Exact dimer ground states of a spin-(½, ½, 5/2) chain with one dimer and a lone spin per cell

Each cell n ∈ ℤ has spins aₙ, bₙ and cₙ of lengths ½, ½ and 5/2 (ħ = 1), in that order. With Tₙ = aₙ + bₙ,

H = D + λV, D = Σₙ 0.5 Tₙ², V = Σₙ [cₙ·Tₙ₊₁ + cₙ·Tₙ + bₙ₊₁·Tₙ].

Singlets on these dimers have energy 0. Bracket the range −λ₋ ≤ λ ≤ λ₊ in which no state is lower.

Bounds are rounded outwards (lower ones down, upper ones up), but values after ≈ are rounded to the nearest. Percentages come from the printed bounds.

If C is a spin, or a sum of spins, outside a dimer of total spin T, and has length at most ℓ, then −r T²/2 ≤ C·T ≤ ℓ T²/2, with r = 1 for ℓ = ½ and ℓ + 1 otherwise, the triplet being the worst case. H ≥ 0 as long as each dimer's term in D pays for its terms in λV.

For λ > 0, the terms of V, grouped by dimer, obey (cₙ₋₁ + cₙ + bₙ₊₁)·Tₙ ≥ −(13/2) Tₙ²/2, so λ₊ ≥ 2/13.

Any state with ⟨λV⟩ < 0 wins once |λ| > ⟨D⟩/|⟨V⟩|. Trial states that gained little or nothing are left out. As a product state that repeats every two cells, couple a₁ with b₁ to a singlet, so that ⟨a₁·b₁⟩ = −3/4; couple c₁ with a₂ to total spin 2, pointing up, so that ⟨c₁·a₂⟩ = −7/4, ⟨cᶻ₁⟩ = 7/3 and ⟨aᶻ₂⟩ = −1/3; likewise c₂ with b₂, pointing up. Per cell this has ⟨D⟩ = 31/72 and ⟨V⟩ = −91/36, so λ₊ ≤ 31/182 ≈ 0.1703. The best state of a finite run, with singlets and unpolarized lone spins elsewhere, gives λ₊ ≤ 1/6 on c₁…c₂ (total spin 4), 0.1647 on c₁…b₃ (4), 0.1636 on c₁…c₃ (11/2) and 0.1634 on c₁…b₄ (11/2). Sharing each term among its copies in a cluster, equally or optimally, gives these lower bounds on λ₊:

best cluster tried of each length | equal shares | optimized | short of 0.1634 by | time
a₁…b₂ | 0.136 | 0.139 | 15% | 0.02 s
a₁…c₂ | 0.109 | 0.1555 | 4.8% | 0.03 s
c₁…c₃ | 0.1566 | 0.1609 | 1.5% | 0.1 s
b₁…c₃ | 0.1566 | 0.1609 | 1.5% | 0.5 s
a₁…c₃ | 0.129 | 0.1610 | 1.5% | 5 s

So 0.161 ≤ λ₊ ≤ 0.1634. The lower bound comes from the row a₁…c₃, and the upper from the finite run c₁…b₄, by separate certificates that are not printed.

For λ < 0, the terms of −V, grouped by dimer, obey −(cₙ₋₁ + cₙ + bₙ₊₁)·Tₙ ≥ −(11/2) Tₙ²/2, so λ₋ ≥ 2/11.

As a product state that repeats every cell, point a₁, b₁, c₁ up. Per cell this has ⟨D⟩ = 1 and ⟨V⟩ = 11/2, so λ₋ ≤ 2/11 ≈ 0.1818. So λ₋ = 2/11 exactly.